Counting the levels of FN¹⁵⁺ under −2.88 at R = 5

An electron in ℝ³ has H = −½Δ − 9/r_A − 7/r_B in atomic units, with A and B fixed 5 apart. How many states, not counting spin, lie below E = −2.88?

Intervals for energies are rounded outwards (lower ends down, upper ends up). The percentage comes from the printed numbers.

The united atom, of charge 16, has n < 20/3 there, or 1 + 4 + 9 + 16 + 25 + 36 = 91 states. The classical phase space holds 67.6. None of this is a proof.

With ξ = (r_A+r_B)/5, η = (r_B−r_A)/5 and axial angular momentum ±m, 2r_Ar_B(H + 2.88) splits into
X = −∂(ξ²−1)∂ + m²/(ξ²−1) + 36(ξ²−1) − 80ξ and Y = −∂(1−η²)∂ + m²/(1−η²) + 36(1−η²) − 10η.
Its positive prefactor keeps the number of negative directions, so each pair of eigenvalues with αᵢ + βⱼ < 0 is one level under −2.88, whose united-atom name has l = j+m and n = i+l+1. On Laguerre and Legendre series X and Y are diagonal plus squares. Dropping all squares gives αᵢ ≥ 12(2i+m+1) − m²/4 − 1060/9 and βⱼ ≥ l(l+1) − 10. Keeping the squares among the first N and L coefficients raises these floors, and setting the other coefficients to zero gives ceilings. That brackets the number of levels at each m:
N | L | m=0 | m=1 | m=2 | m=3 | m=4 | m≥5 | states | time
0 | 0 | 0–40 | 0–31 | 0–22 | 0–14 | 0–8 | 0–5 | 0–200 | 1 ms
2 | 3 | 6–37 | 6–26 | 4–18 | 3–9 | 1–4 | 0–1 | 34–153 | 9 ms
3 | 5 | 13–33 | 10–20 | 7–12 | 3–5 | 1 | 0 | 55–109 | 10 ms
4 | 7 | 19–24 | 13–15 | 8 | 3 | 1 | 0 | 69–78 | 10 ms
5 | 9 | 19–21 | 13 | 8 | 3 | 1 | 0 | 69–71 | 20 ms
6 | 12 | 21 | 13 | 8 | 3 | 1 | 0 | 71 | 20 ms

Here are the eigenvalues, each certified to a unit in its last place, and the last β with which each α has a negative sum. All of them grow with m, so the first empty m ends the list.
m = 0: α = −75.91, −61.25, −40.98, −16.70, 10.91, …; β = 1.83, 19.97, 23.17, 35.38, 39.89, 49.72, 61.14, 74.86, 90.67, …. −75.91 pairs up to 74.86 (1sσ to 8kσ); −61.25 pairs up to 61.14 (2sσ to 8iσ); −40.98 pairs up to 39.89 (3sσ to 7gσ); −16.70 pairs up to 1.83 (4sσ).
m = 1: α = −70.43, −52.33, −29.85, −3.79, …; β = 13.65, 29.57, 32.32, 41.78, 49.95, 61.48, 75.11, …. −70.43 pairs up to 61.48 (2pπ to 7iπ); −52.33 pairs up to 49.95 (3pπ to 7hπ); −29.85 pairs up to 29.57 (4pπ, 5dπ).
m = 2: α = −64.2, −43.4, −18.8, …; β = 25.4, 38.3, 42.0, 51.5, 62.5, 75.9, …. −64.2 pairs up to 62.5 (3dδ to 7iδ); −43.4 pairs up to 42.0 (4dδ to 6gδ).
m = 3: α = −57.4, −34.3, …; β = 37.2, 47.0, 53.4, 64.2, …. −57.4 pairs up to 53.4 (4fφ to 6hφ).
m = 4: α = −50.3, −25.0, …; β = 48.9, 57.5, …. −50.3 pairs up to 48.9 (5gγ).
m = 5: α = −42.9, …; β = 61.1, …. No sum is negative.
That makes exactly 21 + 2×(13 + 8 + 3 + 1) = 71 states.

The last level in is 8iσ, in [−2.8860, −2.8859], and the first out is 6fπ, in [−2.7910, −2.7909]. Phase space was 4.8% too low.

At R = 10, X's last terms become 144(ξ²−1) − 160ξ, and Y's 144(1−η²) − 20η.
m = 0: α = −142.5, −104.2, −60.9, −13.3, 38.0, …; β = 3.8, 42.1, 49.4, 83.7, 90.1, 119.5, 124.7, 144.7, …. −142.5 pairs up to 124.7 (1sσ to 7iσ); −104.2 pairs up to 90.1 (2sσ to 6gσ); −60.9 pairs up to 49.4 (3sσ to 5dσ); −13.3 pairs up to 3.8 (4sσ).
m = 1: α = −124.6, −83.6, −38.1, 11.4, …; β = 27.7, 64.1, 71.0, 103.0, 108.9, 134.6, …. −124.6 pairs up to 108.9 (2pπ to 6hπ); −83.6 pairs up to 71.0 (3pπ to 5fπ); −38.1 pairs up to 27.7 (4pπ).
m = 2: α = −106.4, −63.0, −15.4, …; β = 51.5, 85.9, 92.4, 121.9, …. −106.4 pairs up to 92.4 (3dδ to 5gδ); −63.0 pairs up to 51.5 (4dδ).
m = 3: α = −88.0, −42.2, …; β = 75.3, 107.6, …. −88.0 pairs up to 75.3 (4fφ).
m = 4: α = −69.3, …; β = 99.1, …. No sum is negative.
That makes exactly 16 + 2×(9 + 4 + 1) = 44 states. From R = 5, the list loses 16 levels.